Entropy of a four-state model with anisotropic exclusions on the square lattice

Each site of the infinite square lattice is in one of the states a, b, c, d. Neighbours along x may not form the pairs bc, bd, cd or dd, and neighbours along y may not form the pairs aa, bc, bd, cc or cd, in either order. All allowed configurations have weight 1. Bound κ = lim Z^(1/N), where Z sums these weights on a rectangle of N sites with free boundaries. The entropy per site is ln κ.

Bounds are rounded outwards (lower ones down, upper ones up), and the gaps between them come from the printed numbers.

Let λₙ and μₙ be the growth factors of Z per row on an open strip and on a cylinder, with rows of n sites along x. Building Z column by column instead uses a matrix S that is symmetric, because the weights are mirror symmetric. Rayleigh's principle for S, with half of a strip as trial vector, gives κ^(n−m) ≥ λₙ/λₘ for odd m < n, and tr Sⁿ gives κⁿ ≤ μₙ for even n (Calkin–Wilf).

Each growth factor is the top eigenvalue of a transfer matrix T. Rows equivalent under spatial symmetry form one class, as do those joined by a slash, which continue alike. Entry (i, j) sums the weights of all rows of class j that can follow one of class i. Rows that are forbidden, or that nothing can follow, are left out.

Strip of 1, on a, b, c, d: T = [0 1 1 1; 1 1 0 0; 1 0 0 0; 1 0 0 1] has the characteristic factor x³ − x² − 3x + 1, so λ₁ ≈ 2.1701.
Strip of 2, on aa, ab, ac/ad, bb, cc: T = [0 0 0 1 1; 0 1 2 1 0; 0 1 2 0 0; 1 2 0 1 0; 1 0 0 0 0] maps (17, 55, 39, 53, 5) to (58, 186, 133, 180, 17), so 186/55 ≤ λ₂ ≤ 58/17. Numerically, λ₂ ≈ 3.3965. Closing it changes nothing, so μ₂ = λ₂.
Strip of 3, on aaa, aab, aac/aad, aba, abb, aca/ada, acc, bab, bac/bad, bbb, cac/cad/dad, ccc: T = [0 0 0 0 0 0 0 0 0 1 0 1; 0 0 0 0 1 0 1 0 0 1 0 0; 0 0 0 0 1 0 1 0 0 0 0 0; 0 0 0 0 0 0 0 1 4 1 4 0; 0 1 2 0 1 0 0 1 2 1 0 0; 0 0 0 0 0 0 0 1 4 0 4 0; 0 1 2 0 0 0 0 0 0 0 0 0; 0 0 0 1 2 2 0 0 0 1 0 0; 0 0 0 1 1 2 0 0 0 0 0 0; 1 2 0 1 2 0 0 1 0 1 0 0; 0 0 0 1 0 2 0 0 0 0 0 0; 1 0 0 0 0 0 0 0 0 0 0 0] maps (41, 79, 39, 289, 200, 249, 27, 243, 169, 233, 135, 7) to (240, 460, 227, 1692, 1171, 1459, 157, 1420, 987, 1364, 787, 41), so 157/27 ≤ λ₃ ≤ 1459/249. Numerically, λ₃ ≈ 5.8478.
Cylinder of 3, on aaa, aab, aac/aad, abb, acc, bbb, ccc: T = [0 0 0 0 0 1 1; 0 0 0 1 1 1 0; 0 0 0 1 1 0 0; 0 1 2 2 0 1 0; 0 1 2 0 0 0 0; 1 3 0 3 0 1 0; 1 0 0 0 0 0 0] maps (41, 73, 34, 124, 31, 177, 9) to (186, 332, 155, 566, 141, 809, 41), so 186/41 ≤ μ₃ ≤ 809/177. Numerically, μ₃ ≈ 4.5626.
Cylinder of 4, on aaaa, aaab, aaac/aaad, aabb, aacc, abab, abac/abad, abbb, acac/acad/adad, accc, bbbb, cccc: T = [0 0 0 0 0 0 0 0 0 0 1 1; 0 0 0 0 0 0 0 1 0 1 1 0; 0 0 0 0 0 0 0 1 0 1 0 0; 0 0 0 1 1 0 0 2 0 0 1 0; 0 0 0 1 1 0 0 0 0 0 0 0; 0 0 0 0 0 1 4 2 4 0 1 0; 0 0 0 0 0 1 4 1 4 0 0 0; 0 1 2 2 0 1 2 3 0 0 1 0; 0 0 0 0 0 1 4 0 4 0 0 0; 0 1 2 0 0 0 0 0 0 0 0 0; 1 4 0 4 0 2 0 4 0 0 1 0; 1 0 0 0 0 0 0 0 0 0 0 0], so μ₄ ≈ 9.5932.

Each eigenvalue lies between a Rayleigh quotient and the largest ratio (Tv)ᵢ/vᵢ of a positive vector (Collatz–Wielandt), and what follows uses those enclosures unrounded, or the exact values. The table takes the best m, and gives the least gap so far in ln κ over the entropy, Δ ≈ 0.559 per site. The time at n = 5 includes finding μ₅.
n | m | κ ≥ | κ ≤ | gap/Δ | time
2 | 1 | 1.5651 | 1.8430 | 29% | <0.01 s
3 | 1 | 1.6415 | – | 21% | <0.01 s
4 | 3 | 1.7280 | 1.7600 | 3.3% | <0.01 s
5 | 3 | 1.7309 | – | 3.0% | 0.02 s
6 | 5 | 1.7383 | 1.7511 | 1.3% | 0.05 s
7 | 5 | 1.7400 | – | 1.1% | 0.08 s
8 | 7 | 1.7442 | 1.7494 | 0.53% | 2 s
9 | 7 | 1.7450 | – | 0.45% | 2 s

Parity matters here: μ₃^(1/3) = 1.659 is below κ. The trial vector may also weight the states a, b, c, d along each side of the strip: (30, 1, 1, 1) lifts √(λ₃/λ₁) from 1.6415 to 1.7344, and (50, 1, 1, 1) lifts √(λ₅/λ₃) from 1.7309 to 1.7469. Strips and cylinders with rows along y give 1.716 ≤ κ ≤ 1.761 up to n = 6.

Altogether 1.7469 ≤ κ ≤ 1.7494, so 0.5578 ≤ ln κ ≤ 0.5593. With activities exp(∓0.2) for state a, μ₈ gives κ ≤ 1.5936 and κ ≤ 1.9281. By convexity, with κ ≥ 1.7469, its share ρ of the sites obeys 0.459 ≤ ρ ≤ 0.494.